A trapped particle with a non-parabolic dispersion

(a) A particle on the line has the energy K + x², with ħ = 1 and K = p² + |p|/2, where p is its momentum. Enclose its lowest level, written E₀.
(b) Enclose its lowest level among odd states, written E₀. The rest is as in (a).

Bounds are rounded outwards (lower ones down, upper ones up). Gaps and percentages come from the rounded numbers as printed.

(a) In momentum space the trap acts as the kinetic energy and K as the potential. Renaming p as x gives H = −d²/dx² + V. Here V = x² + |x|/2. The ground state has no node, so work among even states. By symmetry all formulas are written for x > 0.

For real W(x), integrating ‖ψ′ + Wψ‖² by parts gives H = A†A + U, with A = d/dx + W and U = V + W′ − W² (W(0) = 0 leaves no boundary term). As A†A ≥ 0, E₀ ≥ inf U, and a number lies under U if the difference can be written with no negative term.

With W = ax, U = (1 − a²)x² + x/2 + a, and inf U is largest near a = 1.00. For W = x,
  W′ = 1 and W² = x²
  U = x/2 + 1
  U − 1 = x/2 ≥ 0
so E₀ ≥ 1.

Upper bound. The mean energy of any trial state is at least E₀. The state ψ = e^(−a²x²/2) has ⟨xⁿ⁺²⟩/⟨xⁿ⟩ = (n + 1)/(2a²) and ⟨x⟩ = 1/(√π·a), and kinetic energy a²/2. So ⟨H⟩ = a²/2 + 1/(2a²) + 1/(2√π·a), which has a minimum near a = 1.07, and a = 11/10 gives E₀ ≤ 121/200 + 50/121 + 5/(11√π) < 1.2747.

So 1.0000 ≤ E₀ ≤ 1.2747, a gap of 22% of the zero-point energy. Numerically (uncertified) E₀ ≈ 1.27237. On the same scale the lower bound misses it by 21%, and the upper by 0.18%.

(b) Here V = x² + |x|/2. Writing ψ = xf(|x|) makes f a radial function in 3 dimensions, with ∇²f = f″ + 2f′/x and weight x². Below, x stands for |x|.

For real W(x), integrating ‖f′ + Wf‖² by parts gives H = A†A + U, with A = d/dx + W and U = V + div W − W², where div W = W′ + 2W/x (it is enough to treat f that vanish near x = 0).

With W = ax, U = (1 − a²)x² + x/2 + 3a, and inf U is largest near a = 1.00. For W = x,
  div W = 3 and W² = x²
  U = x/2 + 3
  U − 3 = x/2 ≥ 0
so E₀ ≥ 3.

With W = bx + a, U = (1 − b²)x² + (1/2 − 2ab)x + 3b − a² + 2a/x, and inf U is largest near a = 0.118 and b = 1.00. For W = x + 1/8,
  div W = 3 + 1/(4x) and W² = x² + x/4 + 1/64
  U = x/4 + 191/64 + 1/(4x)
  x(U − 223/64) = x²/4 − x/2 + 1/4 = (1/4)(x − 1)² ≥ 0
so E₀ ≥ 223/64 > 3.48437.

Upper bound. The state f = e^(−a²x²/2) has ⟨xⁿ⁺²⟩/⟨xⁿ⟩ = (n + 3)/(2a²) and ⟨x⟩ = 2/(√π·a), and kinetic energy 3a²/2. So ⟨H⟩ = 3a²/2 + 3/(2a²) + 1/(√π·a), which has a minimum near a = 1.05, and a = 21/20 gives E₀ ≤ 1323/800 + 200/147 + 20/(21√π) < 3.55162.

So 3.48437 ≤ E₀ ≤ 3.55162, a gap of 1.9% of the height above the bottom of the well. Numerically (uncertified) E₀ ≈ 3.551182. On the same scale the lower bounds 3.00000 and 3.48437 miss it by 16% and 1.9%, and the upper by 0.012%.